Bounds on the spin states of ions of spin 1/2 and 3/2 joined by a ligand at 100°

The cluster has six orbitals and eight electrons, with model parameters in eV:
- ion A: orbital d₁ at ε = 1; U = 3
- ligand L: orbitals x and y at ε = −8; U = 4, J = 0.8
- ion B: orbitals d₁, d₂ and d₃ at ε = −3; U = 3, J = 0.5
Each atom has Σ εᵢnᵢ + U Σ nᵢ↑nᵢ↓, plus Kanamori's (U − 5J/2)nᵢnⱼ − 2J Sᵢ·Sⱼ + J(c†ᵢ↑c†ᵢ↓cⱼ↓cⱼ↑ + h.c.) for each pair of its orbitals. The hopping −t Σσ (c†ᵢσ cⱼσ + h.c.) has t = 0.77 for A(d₁)–L(x); t = −0.77 for B(d₁)–L(x); t = 0.64 for A(d₁)–L(y) and B(d₁)–L(y).

E(S) is this finite model's lowest energy with total spin S, measured from −19.5 eV, the rounded minimum without hopping. Which spin is lowest, and how much of the Hilbert space does a proof need?

Bounds are rounded outwards (lower ones down, upper ones up, after a tiny safety margin that can shift even round values). Differences and percentages come from the printed numbers.

Write n(s) for an atom with n electrons and spin s. The atomic multiplets used below are
- A: 0(0) at 0; 1(1/2) at 1; 2(0) at 5
- L: 2(1) at −14.4; 2(0) at −12.8 and −11.2; 3(1/2) at −16; 4(0) at −16
- B: 2(1) at −4.5; 3(3/2) at −4.5; 3(1/2) at −3; 4(1) at −0.5; 4(0) at 0.5

Sort the states of spin S into classes by the multiplet on each atom. If a state's parts have lengths xₖ, then ⟨H⟩ ≥ Σ fₖxₖ² − 2Σ τₖₗxₖxₗ, where fₖ is class k's atomic energy and τₖₗ, for l < k, is the norm of the hopping between two classes. So this comparison matrix's lowest eigenvalue bounds E(S) from below. H also conserves the parity of the electron count in each of {A(d₁), L(x), L(y), B(d₁)}, B(d₂) and B(d₃), so each parity sector can have its own matrix, and E(S) is at least the least of their bounds. Numerically a lowest state lies in (even, odd, odd) for S = 1 and 2. There the matrix has 12 classes for S = 1 and four classes for S = 2.

class | A L B | f | τ to earlier rows, S = 1 | τ to earlier rows, S = 2 | x² at the bound, S = 1 | true weight
1 | 1(1/2) 4(0) 3(3/2) | 0 | – | – | 0.794 | 0.899
2 | 1(1/2) 4(0) 3(1/2) | 1.5 | – | no such state | 0.034 | <10⁻⁵
3 | 0(0) 4(0) 4(1) | 3 | – | no such state | 0.014 | 0.0003
4 | 1(1/2) 3(1/2) 4(1) | 4 | 1.00 to 1, 1.00 to 2, 1.42 to 3 | 1.00 to 1 | 0.089 | 0.050
5 | 2(0) 3(1/2) 3(3/2) | 4 | 1.00 to 1 | 1.00 to 1 | 0.054 | 0.049
6 | 2(0) 4(0) 2(1) | 4 | 1.16 to 5 | no such state | 0.005 | 0.0001
7 | 1(1/2) 3(1/2) 4(0) | 5 | 1.00 to 2 | no such state | 0.001 | <10⁻⁵
8 | 2(0) 3(1/2) 3(1/2) | 5.5 | 1.00 to 2, 0.818 to 6 | no such state | 0.003 | <10⁻⁵
9 | 2(0) 2(1) 4(1) | 9.6 | 1.00 to 4, 0.578 to 5, 0.818 to 8 | 1.00 to 4, 1.00 to 5 | 0.002 | 0.0006
10 | 2(0) 2(1) 4(0) | 10.6 | 1.00 to 7, 1.00 to 8 | no such state | 0.00006 | <10⁻⁵
11 | 2(0) 2(0) 4(1) | 11.2 | 1.00 to 4, 0.818 to 5, 0.578 to 8 | no such state | 0.002 | 0.001
12 | 2(0) 2(0) 4(1) | 12.8 | 1.00 to 4, 0.818 to 5, 0.578 to 8 | no such state | 0.002 | 0.00003

With their entries unrounded, the matrices' lowest eigenvalues are at least −0.59671 and −0.46952. Next, keep all states below a cut in f. Alone they give an upper bound. Keeping their coupling to the rest, whose own block is replaced by floors from its comparison matrix, gives a lower bound. For S = 1 the cuts keep 1, 9, 49, 66 and 96 of 105 states. The last row is a verified diagonalization, and the others took 0.2 s in all.

method | E(1) | E(2)
classes by charge alone | ≥ −0.79491 | ≥ −0.47388
classes by multiplet | ≥ −0.66956 | ≥ −0.47388
classes by multiplet and parity | ≥ −0.59671 | ≥ −0.46952
cut at 1 eV | [−0.597, 0.001] | [−0.470, 0.001]
cut at 3 eV | [−0.597, 0.001] | [−0.470, 0.001]
cut at 6 eV | [−0.46920, −0.45170] | [−0.46889, −0.45051]
cut at 10 eV | [−0.46920, −0.45786] | [−0.46889, −0.46888]
cut at 16 eV | [−0.46920, −0.46919] | [−0.46889, −0.46888]
all states | [−0.469200, −0.469199] | [−0.468883, −0.468882]

For S = 1 the multiplet bound in the sector shown misses the last row's upper end by 0.127511 eV, or 27% of |E(1)|, which measures the gain from hopping. Making the true state's couplings between classes all negative changes nothing, so the slack comes from its parts not attaining the norms and floors. The ground state is a triplet, as the same diagonalization puts the spins not shown at or above 0.835 eV, and the quintet is 0.316 to 0.318 meV higher. Given its upper bound, the rows down to the cut at 6 eV already exclude the other spin shown.

With every hopping scaled, the bound by multiplet and parity and a numerical eigenvector give these brackets.

factor | E(1) | E(2) | width/|E(1)|
0.25 | [−0.03170, −0.03118] | [−0.03119, −0.03118] | 1.7%
0.5 | [−0.1313, −0.1230] | [−0.12312, −0.12306] | 6.7%
1.5 | [−1.507, −0.988] | [−0.9888, −0.9864] | 53%
2 | [−2.747, −1.632] | [−1.6311, −1.6259] | 68%